⁴³Sc in the f7/2–p3/2–p1/2–f5/2 shell model with a contact force, spin 7/2

⁴³Sc is modelled as one proton and two neutrons outside an inert ⁴⁰Ca core, in the finite basis of the orbits 0f7/2, 1p3/2, 1p1/2 and 0f5/2 at ε = 0, 2.1, 4 and 6.5 MeV. They interact only through the contact force −C b³ δ(r₁ − r₂), for oscillator orbitals of length b, with C = 120 MeV for pairs of isospin 0 and 80 MeV for isospin 1. Bound E, the lowest of the 88 levels with spin I = 7/2.

Bounds are rounded outwards (lower ones down, upper ones up). Gaps come from the printed numbers, and each set of other percentages is rounded to sum to 100%, counting any unlisted rest.

Some diagonal elements of the interaction V, in MeV:
f7/2–f7/2, J = 0…7: −3.89, −3.06, −0.93, −1.44, −0.45, −1.37, −0.23, −2.38
f7/2–p3/2, J = 2…5: −1.13, −1.25, −0.10, −2.19 (T = 0) and −1.13, 0, −0.35, 0 (T = 1)
p3/2–p3/2, J = 0…3: −2.88, −2.59, −0.58, −2.59
Between J = 0 pairs in f7/2, p3/2, p1/2, f5/2, V ≈ [−3.89, −1.55, −1.10, −3.37; −1.55, −2.88, −2.04, −1.34; −1.10, −2.04, −1.44, −0.95; −3.37, −1.34, −0.95, −2.92].

Average over all determinants of protons (f7/2)¹, neutrons (f7/2)². Pair counts times means of the unrounded V, isospin 0 then 1, are (9/8)·(−1.946) + 1.875·(−0.556) for f7/2–f7/2. With Σε = 0, this centroid, taken without regard to spin, is −3.23.

H is the sum over 3 pairs of V + (ε₁ + ε₂)/2, whose lowest eigenvalues, with their (J, T), are at least −9.991 (1, 0), −6.385 (0, 1), −3.465 (3, 0) and −2.439 (5, 0). So E ≥ 3·(−9.991) ≥ −29.98.

Minimizing ⟨H⟩ over two-body density matrices that obey necessary conditions gives a lower bound. Coupled to good angular momentum, the matrix has 195 entries, with ⟨I²⟩ = 63/4 (which fixes the spin only on average) and ⟨T²⟩ ≥ 3/4. D, Q and G require ⟨O†O⟩ ≥ 0 for O = aa, a†a† and a†a, and T1 and T2 require ⟨O†O + OO†⟩ ≥ 0 for a†a†a† and a†a†a, in blocks labelled by the rank and isospin of O. Where a row's optimum clearly violates a block not yet imposed, one is named.
conditions | blocks, largest size | E ≥ | gap | violated eigenvalue | time
D | 14, 8 | −17.48 | 73% | G(1, 0): −0.061 | 70 ms
DQ | 28, 8 | −17.48 | 73% | G(1, 0): −0.061 | 0.2 s
DG | 30, 13 | −14.87 | 41% | T2(7/2, 1/2): −0.022 | 0.2 s
DQG | 44, 13 | −14.87 | 41% | T2(7/2, 1/2): −0.022 | 0.3 s
+T1 | 63, 61 | −14.87 | 41% | T2(7/2, 1/2): −0.022 | 2 s
+T2 | 84, 183 | −14.10 | 32% | – | 38 s
From above, diagonalization (267 states, 30 ms) gives −11.49. So −14.10 ≤ E ≤ −11.49 MeV, with the lower bound from the +T2 row, whose own certificate isn't printed. Gaps to that upper bound are shares of 8.26 MeV, the trial state's gain below the centroid.

In the trial state, the DQG certificate's squares make up its gap of 3.38 MeV (D 50%, G 50%). Of its 16 G blocks, these matter most. Listed, from unrounded values, are the lowest eigenvalue at the DQ optimum, the MeV lost if the block is dropped, its squares' value in the trial state, and the main transitions in its leading square.
block | eigenvalue | loss | value | transitions
(1, 0) | −0.06 | 0.34 | 0.05 | 57% p3/2→p3/2, 22% p1/2→p1/2, 13% p1/2→p3/2
(5, 0) | −0.02 | 0.15 | 0.78 | 62% f5/2→f7/2, 17% f7/2→f7/2, 13% f5/2→f5/2
(4, 0) | −0.04 | 0.10 | 0.36 | 33% f5/2→p3/2, 27% p1/2→f7/2, 16% p3/2→f7/2
(2, 0) | −0.04 | 0.070 | 0.24 | 40% p3/2→f7/2, 22% f5/2→p1/2, 14% f7/2→p3/2

The orbits' occupations (uncertified), and the number of pairs in the fullest J = 0 isotriplet:
optimum | f7/2 | p3/2 | p1/2 | f5/2 | pairs
DQ | 1.94 | 0.53 | 0.20 | 0.33 | 1.50
DQG | 1.75 | 0.45 | 0.19 | 0.61 | 0.09
+T1 | 1.75 | 0.45 | 0.19 | 0.61 | 0.09
+T2 | 1.91 | 0.42 | 0.18 | 0.50 | 0.36
diagonalization | 2.34 | 0.24 | 0.08 | 0.34 | 0.65

With ⟨H⟩ ≤ −11.48 (just above the upper bound) added, the last rung proves that the lowest state has, on average, 0.82 to 2.92 nucleons in f7/2, 0.00 to 1.47 in p3/2, 0.00 to 0.79 in p1/2 and 0.00 to 1.24 in f5/2. So f7/2 holds at least 0.08 fewer than the 3 of simple filling.